Bazley's bounds for two particles on a 4-sphere, with van der Waals repulsion

Two spin-½ fermions on the surface of a 4-sphere in ℝ⁵ have H = −½(∇₁² + ∇₂²) + V, with V = 3/r⁶ along the chord r, for unit radius. E is the lowest level of symmetry ¹P°, whose states are functions of r times z₁ + z₂.

Bounds are rounded outwards (lower ones down, upper ones up). Gaps come from the printed numbers.

Write the state as f(r) times the free state with orbital momenta 0 and 1. On f, H = 2 + K + V, and means ⟨…⟩ have the weight r³(4 − r²)² on [0, 2]. Here Krᵏ = ¼k(k + 8) rᵏ − k(k + 2) rᵏ⁻², so Kr² = −8 + 5r². ⟨Krᵏ⟩ = 0 gives ⟨r²⟩ = 8/5, ⟨r⁴⟩ = 16/5, ⟨r⁶⟩ = 256/35, ⟨r⁸⟩ = 128/7 and ⟨r¹⁰⟩ = 1024/21.

K has eigenfunctions f₀ = 1 and f₁ = 1 − (5/8)r², at 0 and 5, and ⟨f₁²⟩ = ⟨1 − (5/4)r² + (25/64)r⁴⟩ = 1 − 2 + 5/4 = 1/4. If P projects on the first n, Schwarz's inequality gives Bazley's V ≥ P(PV⁻¹P)⁻¹P. K plus this smaller operator is an n × n matrix with all other levels untouched, so its levels are lower bounds. V⁻¹ = r⁶/3 needs
⟨f₀|r⁶|f₀⟩ = ⟨r⁶⟩ = 256/35
⟨f₀|r⁶|f₁⟩ = ⟨r⁶ − (5/8)r⁸⟩ = 256/35 − 80/7 = −144/35
⟨f₁|r⁶|f₁⟩ = ⟨r⁶ − (5/4)r⁸ + (25/64)r¹⁰⟩ = 256/35 − 160/7 + 400/21 = 368/105.
Normalized, V⁻¹ ≈ [[2.438, −2.743], [−2.743, 4.673]], which is inverted before rounding.
n = 1 gives the level 3/(256/35) ≈ 0.410 < 5, so E − 2 ≥ 0.410.
For n = 2, inverting and adding K gives [[1.2075, 0.7087], [0.7087, 5.6300]], with lowest eigenvalue 3.41875 − √(2.21125² + 0.7087²) ≈ 1.097 < 12, so E − 2 ≥ 1.096.

Against the weight's r³, ⟨r⁻⁶⟩ diverges, so first-order theory gives no upper bound. Here are the bounds on E − 2, with gaps relative to V's shift of this level, about 1.68.
n | lower | below the final upper bound
1 | 0.410 | 75%
2 | 1.096 | 34%
4 | 1.647 | 1.7%
8 | 1.6683 | 0.42%
16 | 1.675179 | 0.0057%
32 | 1.67527480 | 1.3×10⁻⁵%
Inner projections and Rayleigh–Ritz on 24 powers of r, odd ones included and the trial ones starting at r² (0.27 s), give 1.67527484 ≤ E − 2 ≤ 1.67527501. Altogether 3.67527484 ≤ E ≤ 3.67527501.